A moment hierarchy for spins 2 on a ring of 13 with second-neighbour bonds

All 13 sites have spin s = 2. H = Σ J Sᵢ·Sⱼ over 26 bonds:
J = 1 on 1–3, 1–12, 2–4, 2–13, 3–5, 4–6, 5–7, 6–8, 7–9, 8–10, 9–11, 10–12, 11–13
J = −1 on 1–2, 1–13, 2–3, 3–4, 4–5, 5–6, 6–7, 7–8, 8–9, 9–10, 10–11, 11–12, 12–13
It has 1.2×10⁹ states and 26 site symmetries. Enclose its ground-state energy E₀.

Bounds are rounded outwards (lower ones down, upper ones up), and μ is rounded up. Gaps and percentages come from the printed bounds.

Luttinger–Tisza. The matrix J has det(x − J) = x(x⁶ − 13x⁴ − 13x³ + 26x² + 39x + 13)². Its lowest eigenvalue is about −2.1830 (2-fold), so J + μ ⪰ 0 for μ = 2.183. Then H + ½Σ μSᵢ² is a sum of squares, and E₀ ≥ −½Σ μ s(s+1) = −½(13×2.183×6) ≥ −85.137. With s² instead, unentangled states have ⟨H⟩ ≥ −56.758.

Or split H into solvable pieces and their symmetry images, and add up the minima. S(A) sums the spins on the sites A:
  0.5 S₁·S(3,12) ≥ −0.5×2×(4 + 1) = −5 [13 images]
  −S₁·S₂ ≥ −2×2 = −4 [13 images]
Pairs in several pieces get their full J: 2×0.5 = 1 on 1–3 (and pairs equivalent by symmetry). So E₀ ≥ −13×5 − 13×4 = −117. Luttinger–Tisza's optimum would make 0.5 S₁·S(3,12) ≈ −5.83, below its minimum.

Matrix-product states of spin 0 keeping 10, 30, 100 and 300 multiplets (10 s) certify E₀ ≤ −62.775, −66.284, −66.843 and −66.873. From below, minimize ⟨H⟩ over moments that obey ⟨O†O⟩ ≥ 0 for O in a growing span of operators, and two commutator conditions that any ground state meets. Quadratics are Sᵢ·Sⱼ, Sᵢ×Sⱼ and the symmetric traceless tensors SᵢᵃSⱼᵇ (also with i = j). Gaps are relative to the best trial energy, −66.873:
  the identity and the 13 spins, which is Luttinger–Tisza with the best μ (6 moments, <0.1 s): E₀ ≥ −85.136, gap 27%
  + quadratics on the 26 bonds (68 moments, <0.1 s): E₀ ≥ −69.247, gap 3.6%
  + quadratics on 52 pairs within distance 2 (141 moments, 0.2 s): E₀ ≥ −68.732, gap 2.8%
  + quadratics on all 78 pairs (153 moments, 0.2 s): E₀ ≥ −68.181, gap 2.0%
  + ⟨[H, Sᵢ·Sⱼ×Sₖ]⟩ = 0 (153 moments, 0.2 s): E₀ ≥ −68.124, gap 1.9%
  + ⟨[O†, [H, O]]⟩ ≥ 0 (153 moments, 0.7 s): E₀ ≥ −67.932, gap 1.6%
  + Sᵢ(Sⱼ·Sₖ) and Sᵢ·Sⱼ×Sₖ on connected sites (915 moments, 3 s): E₀ ≥ −67.169, gap 0.44%
So −5.1669 ≤ E₀/13 ≤ −5.1440. Entanglement gains at least −56.758 + 66.873 = 10.115, and the enclosure's width, 0.296, is 2.9% of that.

The quadratics gain 16.955 in reaching −68.181. That bound falls to −69.581 (8% of the gain lost) without Sᵢ·Sⱼ, falls to −80.677 (74% of the gain lost) without Sᵢ×Sⱼ and falls to −68.205 (under 1% of the gain lost) without the tensors.

Uncertified mean ⟨Sᵢ·Sⱼ⟩ in the last relaxation (trial state in brackets):
  distance 1: 0.54 (0.51) on 13 pairs like 1–2, −4.63 (−4.63) on 13 pairs like 1–3
  distance 2: −1.50 (−1.45) on 13 pairs like 1–4, 3.19 (3.20) on 13 pairs like 1–5
  distance 3: 2.01 (1.98) on 13 pairs like 1–6, −2.61 (−2.60) on 13 pairs like 1–7
The pieces' gap of 75% arises as the trial state's unrounded correlations give 0.5 S₁·S(3,12) ≈ −4.63 against −5 and −S₁·S₂ ≈ −0.5 against −4.

With ⟨H⟩ at most the trial energy, quadratics and commutators certify that in any ground state ⟨Sᵢ·Sⱼ⟩, averaged over the 13 pairs like 1–2, is in [0.43, 0.84], out of [−6, 4]. Likewise S(S+1) ≤ 12.5, so the total spin is at most 3.